Rydberg blockade on a 26-site patch of the maple-leaf lattice, at detuning Δ = 1

26 atoms sit on a triangular grid of spacing 1 (dots are empty):
   .   .   1   2   3   4
 5   6   7   8   9  10   .
  11  12  13   .  14  15
 .   .  16  17  18  19  20
   .  21  22  23  24   .
 .   .  25   .  26   .   .
A radius of 1.3 blockades 52 pairs. No such pair may be doubly excited. In units of half the Rabi frequency, H = −Σ σˣᵢ − Δk on the allowed configurations, where k counts excited atoms and Δ = 1. Bound the lowest energy E₀.

Bounds, including those on Hψ/ψ, ⟨k⟩ and the cliques' levels, are rounded outwards (lower ones down, upper ones up). Widths come from the printed bounds.

Keeping the blockade only inside the cliques {1,2,8}, {3,4,10}, {5,6,11}, {7,12}, {9,14}, {13,16,17}, {15,19,20}, {18}, {21,22,25}, {23,24,26} enlarges the space, which can only lower the energy. Each clique is then a superatom whose drive grows as √size, with lowest level −(1 + √(1 + 4×3))/2 > −2.303, −(1 + √(1 + 4×2))/2 = −2 and −(1 + √(1 + 4×1))/2 > −1.619, so E₀ ≥ −7×2.303 − 2×2 − 1.619 = −21.74.

Off-diagonal elements are ≤ 0, so E₀ ≥ min Hψ/ψ for any ψ > 0 (Barta). The N(k) configurations with k excitations leave at most F(k) atoms free to be excited. Take ψ = 0.79ᵏ. Then Hψ/ψ (last column) is lowest for an excited set that leaves the most free:
k | N | such a set | its free atoms | F | −k/0.79 − k − 0.79F ≥
0 | 1 | {} | {1…26} | 26 | −20.54
1 | 26 | {4} | {1,2,5…9,11…26} | 23 | −20.44
2 | 273 | {4,5} | {1,2,7,8,9,12…26} | 20 | −20.34
3 | 1500 | {1,4,9} | {5,6,11,12,13,15…26} | 17 | −20.23
4 | 4682 | {1,4,5,9} | {12,13,15…26} | 14 | −20.13
5 | 8451 | {1,4,5,9,12} | {15,17…26} | 11 | −20.02
6 | 8608 | {1,4,9,15,18,26} | {5,6,11,12,13,16,21,22,25} | 9 | −20.71
7 | 4609 | {1,4,5,9,15,18,26} | {12,13,16,21,22,25} | 6 | −20.61
8 | 1117 | {1,4,5,9,12,15,18,26} | {21,22,25} | 3 | −20.5
9 | 84 | {1,3,5,12,14,17,20,21,24} | {} | 0 | −20.4
So this ψ gives E₀ ≥ −20.71. From above, ψ = 0.8ᵏ weights the rows by N×0.64ᵏ ≈ 1, 16.6, 112, 393, 786, 907, 592, 203, 31.4, 1.51. The unrounded weights give ⟨k⟩ ≥ 4.710, so E₀ ≤ −(1 + 2/0.8)⟨k⟩ ≤ −16.48.

Now let ψ be any function of k. Barta gives E₀ ≥ −20.42 if every ratio r(k) = ψ(k+1)/ψ(k) has F(k)r(k) ≤ 20.42 − k − k/r(k−1). Rounding each down:
  r(0) = 20.42/26 → 0.785
  r(1) = (20.42 − 1 − 1/0.785)/23 → 0.788
  r(2) = (20.42 − 2 − 2/0.788)/20 → 0.794
  r(3) = (20.42 − 3 − 3/0.794)/17 → 0.802
  r(4) = (20.42 − 4 − 4/0.802)/14 → 0.816
  r(5) = (20.42 − 5 − 5/0.816)/11 → 0.844
  r(6) = (20.42 − 6 − 6/0.844)/9 → 0.812
  r(7) = (20.42 − 7 − 7/0.812)/6 → 0.799
  r(8) = (20.42 − 8 − 8/0.799)/3 → 0.802
and finally 20.42 − 9 − 9/0.802 ≈ 0.20 ≥ 0. This is a tridiagonal eigenproblem with squared off-diagonals (k+1)F(k) = 26, 46, 60, 68, 70, 66, 63, 48, 27. Rayleigh's upper bound replaces F(k) by its mean (k+1)N(k+1)/N(k), giving 26, 2²×273/26 ≈ 42.0, 3²×1500/273 ≈ 49.5, 4²×4682/1500 ≈ 49.9, 5²×8451/4682 ≈ 45.1, 6²×8608/8451 ≈ 36.7, 7²×4609/8608 ≈ 26.2, 8²×1117/4609 ≈ 15.5, 9²×84/1117 ≈ 6.09.

Barta's and Rayleigh's bounds, each optimized separately, with parameters counted after symmetry and widths relative to the 8.2655 that driving provably gains below −9:
  ψ(k), from the two tridiagonal eigenvalues (9 parameters): [−20.4102, −16.5330], 47%
  a factor per excited atom (26 parameters, 0.2 s): [−20.2335, −17.1019], 38%
  × a function of k (34 parameters, 0.3 s): [−19.3677, −17.1158], 27%
  × a factor per free atom (55 parameters, 3 s): [−17.9378, −17.2411], 8.4%
  × pair factors at distance 2 in the blockade graph (117 parameters, 24 s): [−17.6483, −17.2490], 4.8%
  eigenvector (all 29,351 configurations, 0.2 s): [−17.2656, −17.2655]

Elsewhere ψ(k) gives [−5.60, −5.23] at Δ = −4, [−15.16, −12.51] at Δ = 0, [−26.85, −22.14] at Δ = 2 and [−181.35, −180.30] at Δ = 20. For large Δ the ends approach −9Δ − 27/Δ and −9Δ − 6.09/Δ.